A particle in a convex heptagon

The vertices are A(0, 0), B(5, 3), C(6, 4), D(6, 5), E(3, 6), F(2, 6) and G(0, 5). Bound the lowest eigenvalue λ of the continuum −∇² with hard walls.

Bounds are rounded outwards (lower ones down, upper ones up), and mean energies are rounded up. Gaps and errors come from the printed bounds.

Each side has a linear function d that vanishes on it, and a point's distance from it is d/|∇d|.

side | function | length | value at (2, 4) | length/distance
AB | d₁ = 5y − 3x | √34 | 14 | 17/7
BC | d₂ = y + 2 − x | √2 | 4 | 1/2
CD | d₃ = 6 − x | 1 | 4 | 1/4
DE | d₄ = 21 − x − 3y | √10 | 7 | 10/7
EF | d₅ = 6 − y | 1 | 2 | 1/2
FG | d₆ = x + 10 − 2y | √5 | 4 | 5/4
GA | d₇ = x | 5 | 2 | 5/2

The area is S = 22.5, the perimeter P = 19.644, and the last column adds up to Q = 8.8571. As 2d₁ + 5d₆ + d₇ = 50, the inradius is R ≤ 50/(2√34 + 5√5 + 1) ≤ 2.098. With j = 2.4048255… the first zero of J₀, the classical inequalities for convex regions give:

name | inequality | bound
Hersch | λ ≥ (π/2R)² | 0.5605
Makai | λ ≥ (πP/4S)² | 0.4701
Faber–Krahn | λ ≥ πj²/S | 0.8074
Pólya–Szegő | λ ≤ j²Q/2S | 1.139
Pólya | λ ≤ (πP/2S)² | 1.881

Next, |∇ψ|² = (1/10)(∂xψ − 3∂yψ)² + (1/10)(3∂xψ + ∂yψ)². The longest chords in these directions are (25/18)×(1, −3) (between G and (25/18, 5/6)) and 2×(3, 1) (between D and (0, 3)). On a chord t×v, the squared derivative along v costs at least π²/t², so λ ≥ π²(162/3125 + 1/40) ≥ 0.7583.

Barta's bound is the infimum of −∇²φ/φ for a positive φ. With φ = d₁^0.9 d₂^0.1 d₃^0.6 d₄^0.3 d₅^0.7 d₆^0.2 d₇^0.9 that ratio is

3.06/d₁² + 0.18/d₂² + 0.24/d₃² + 2.1/d₄² + 0.21/d₅² + 0.8/d₆² + 0.09/d₇² − 1.44/(d₁d₂) − 3.24/(d₁d₃) + 6.48/(d₁d₄) + 6.3/(d₁d₅) + 4.68/(d₁d₆) + 4.86/(d₁d₇) − 0.12/(d₂d₃) + 0.12/(d₂d₄) + 0.14/(d₂d₅) + 0.12/(d₂d₆) + 0.18/(d₂d₇) − 0.36/(d₃d₄) + 0.24/(d₃d₆) + 1.08/(d₃d₇) − 1.26/(d₄d₅) − 0.6/(d₄d₆) + 0.54/(d₄d₇) − 0.56/(d₅d₆) − 0.36/(d₆d₇).

Exact Bernstein coefficients on 26 triangles show it to be at least 0.655. At (2.3, 4.2), where d = (14.1, 3.9, 3.7, 6.1, 1.8, 3.9, 2.3), it is 0.6567. This bound is below Faber–Krahn's.

Crouzeix–Raviart elements prove λ₂ ≥ 1.94, so Temple's bound is mean − variance/(1.94 − mean). The trial states are d₁d₂d₃d₄d₅d₆d₇ times a polynomial. The mean energy and variance below belong to the polynomial that is best for Temple, and Rayleigh's upper bound has its own.

degree | terms | mean | variance | Temple | Rayleigh | gap/Rayleigh | time
0 | 1 | 1.538 | 2.04 | no bound | 1.538 | – | 6 ms
1 | 3 | 1.157 | 0.5707 | 0.428 | 1.121 | 62% | 7 ms
2 | 6 | 1.176 | 0.5051 | 0.514 | 1.046 | 51% | 8 ms
4 | 15 | 1.2505 | 0.34882 | 0.7445 | 0.9911 | 25% | 10 ms
6 | 28 | 1.2576 | 0.2919 | 0.8298 | 0.9731 | 15% | 20 ms
8 | 45 | 1.2530 | 0.2661 | 0.8656 | 0.9660 | 10% | 40 ms

Lehmann–Goerisch with 946 quintic finite-element functions gives 0.9595513 ≤ λ ≤ 0.9595518. Measured from the latter, Temple's error at degree 8 is about 15 times Rayleigh's. At B, with 166.0°, ψ grows as r^1.08, but these polynomials as r².